Young-diagram inequalities for the SU(4) double comb

For each n ∈ ℤ, the sites aₙ, bₙ and cₙ have four states (colours), P swaps two sites, and

H = Σₙ [P(bₙ, bₙ₊₁) + 2 [P(aₙ, bₙ) + P(bₙ, cₙ)]].

Bound the ground-state energy per cell, e, in exact rationals.

Bounds and percentage ranges are rounded outwards (lower ends down, upper ends up), but values after ≈ are rounded to the nearest. The gap and percentages come from the printed bounds.

Averaged over n, let x = ⟨P(bₙ, bₙ₊₁)⟩ and y = ⟨P(aₙ, bₙ) + P(bₙ, cₙ)⟩/2, so that e = x + 4y. A block here is two groups of sites, with one coupling inside each and one between them. The sum P(A) of all swaps in a group equals Σ(column − row) over the boxes of its Young diagram, which has at most four rows and is written by row lengths. The swaps across are P(A; B) = P(A ∪ B) − P(A) − P(B), and α⊗β → γ gives the diagrams of A, B and A ∪ B. A block's lowest level, averaged over its images under the lattice's symmetries, is a linear inequality on the means, and a linear program combines these.

Single bonds give x ≥ −1 and y ≥ −1, so e ≥ −1 − 4 = −5. Such blocks of three or four gain nothing in x and y alone.

Blocks of five sites:
- P(b₁, a₂, c₂, b₃; b₂) is least for [211]⊗[1] → [2111], at −5 + 2 = −3, so x + y ≥ −3/2 (the last optimum had −2).
Then e = (x + y) + 3y ≥ −3/2 − 3 = −9/2 = −4.5. An optimal point is x = −1/2, y = −1. Such blocks of six gain nothing in x and y alone.

Bring in the uncoupled p = ⟨P(aₙ, cₙ)⟩ and q = ⟨P(aₙ, bₙ₊₁) + P(bₙ, aₙ₊₁) + P(bₙ, cₙ₊₁) + P(cₙ, bₙ₊₁)⟩/4, which must cancel in the end:
- 3P(a₁, c₁, b₂; b₁) − P(a₁, c₁, b₂) is least for [111]⊗[1] → [1111], at 3(−6 + 3) − (−3) = −6, tied with [21]⊗[1] → [211] and [3]⊗[1] → [31], so 3x + 6y − p − 2q ≥ −6.
- P(a₁, c₁, a₂, c₂; b₁, b₂) is least for [211]⊗[2] → [2211], at −5 + 2 − 1 = −4, tied with [22]⊗[11] → [2211], [22]⊗[2] → [222] and [31]⊗[11] → [3111], so y + q ≥ −1.
- P(a₁, c₁) is ±1, so p ≥ −1.
Then e = (1/3)(3x + 6y − p − 2q) + (4/3)y + (2/3)(y + q) + (1/3)p ≥ −2 − 4/3 − 2/3 − 1/3 = −13/3 ≈ −4.3333. An optimal point is x = −1/3, y = −1, p = −1, q = 0.

All two-group blocks of up to six among seven consecutive sites (ordered a₁, b₁, c₁, a₂, …), with 10 unknowns, stay at −13/3. The uncoupled p and q were picked with hindsight, by trying subsets of the means in this program's certificate.

From above, take products of antisymmetrized blocks. A swap is −1 inside one, and between blocks its mean is the chance of equal colours. Periods of 1, 2, 3 and 4 cells were searched.
- Single sites, repeated every two cells: give colour 1 to a₁, c₁, a₂, c₂, colour 2 to b₁ and colour 3 to b₂. Then x = 0 and y = 0, so e ≤ 0.
- Pairs, repeated every two cells: antisymmetrize b₁c₁ in colours {1, 2} and b₂c₂ in colours {3, 4}; give colour 1 to a₂ and colour 3 to a₁. Then x = 0 and y = (2×0 − 2×1)/4 = −1/2, so e ≤ −2.
- Up to four sites, repeated every two cells: antisymmetrize a₁b₁c₁ in colours {1, 2, 3} and a₂b₂c₂ in colours {1, 2, 4}. Then x = 2/9 and y = −1, so e ≤ −34/9 ≈ −3.7778.

Numerically, weighted clusters of 8 sites certify e ≥ −4.099 (1 s for the best cluster tried), and a matrix-product state of bond dimension 32 certifies e ≤ −3.937 (4 s). The gap between the rational bounds −13/3 and −34/9 is 0.556, about 11% of the best upper bound's depth below the infinite-temperature energy of 1.25. By the numerical bounds, the rational lower bound's own error is 42 to 72% of that gap.

The matrix-product state has x = −0.049, y = −0.972, p = −1.000 and q = 0.178 (uncertified). Its excess over −13/3, which includes its own error, is the sum of each inequality's slack times its multiplier:

inequality | slack | multiplier | product
3x + 6y − p − 2q ≥ −6 | 0.665 | 1/3 | 0.222
y ≥ −1 | 0.028 | 4/3 | 0.037
y + q ≥ −1 | 0.206 | 2/3 | 0.137
p ≥ −1 | 0.000 | 1/3 | 0.000

These products, from the rounded means, add up to 0.396.

With coupling J on the y bonds, e = x + 2Jy. Leaving out the uncoupled pairs, the inequalities above give:

J | optimal x, y | e ≥
0 to 1/2 | −1, −1/2 | −1 − J
1/2 to 4 | −1/2, −1 | −1/2 − 2J